The saturation field of the spin-(1, ½) Ising–Heisenberg bond-alternating chain

Each cell n ∈ ℤ has spins aₙ and bₙ of lengths 1 and ½ (ħ = 1), and

H = H₀ − h Sᶻ_total, with H₀ = Σₙ [−aₙ·bₙ + 0.75 bᶻₙaᶻₙ₊₁].

Bracket h_sat, the least h at which the polarized state is a ground state.

Bounds are rounded outwards (lower ones down, upper ones up), sometimes with a tiny safety margin, but values after ≈ are rounded to the nearest.

The polarized state has ⟨H₀⟩ = −1/2 + 0.75 × 1/2 = −0.125 per cell. A magnon (one spin lowered by a step) of momentum k costs an eigenvalue of h + T, where the Hermitian matrix T has

T_aa = 0.125, T_bb = 0.25, T_ab = −0.5√2.

At every k, det(h + T) = h² + 0.375h − 15/32. The largest root in h is the same at every k (a flat band). Below it a magnon lowers the energy, so h_sat ≥ h₁ = (−3 + √129)/16 ≈ 0.52236.

For each spin let ν = s − Sᶻ and β = S⁺/√(2s). Then, summing the quadratic form over sites, H = const + β†(h + T)β + V, with

V = Σₙ [−ν(aₙ)ν(bₙ) + 0.75 ν(bₙ)ν(aₙ₊₁) + (h + 0.125) ν(aₙ)(ν(aₙ) − 1)/2].

Magnons attract through ν(aₙ)ν(bₙ), so h₁ might not suffice.

From above, H is the sum of the translates of

K = −a₁·b₁ + (3/4) bᶻ₁aᶻ₂ − h[(1/2) (aᶻ₁ + aᶻ₂) + bᶻ₁],

whose polarized state lies below all its states with 1, 2, 3 and 4 magnons beyond h ≈ 0.75000, 0.75000, 0.375 and 0.156 respectively (no larger number needs more than the highest of these), so h_sat ≤ 0.75001. Adding to K the best terms that cancel between translates gives 0.52237.

So 0.52236 ≤ h_sat ≤ 0.52237, which is within 0.00001 of h₁. The upper bound comes from K with the best terms added, by a separate certificate that is not printed.

With coupling g on bᶻₙaᶻₙ₊₁, the cluster a₁…a₃ confirms each h₁ as h_sat to 0.00001:

g | h₁ | reached at
0.375 | (−15 + √537)/32 ≈ 0.2554 | every k
1.125 | (3 + 3√57)/32 ≈ 0.8015 | every k
1.5 | (3 + √33)/8 ≈ 1.0931 | every k
2.25 | (15 + 3√17)/16 ≈ 1.7106 | every k
3 | (3 + √3)/2 ≈ 2.3660 | every k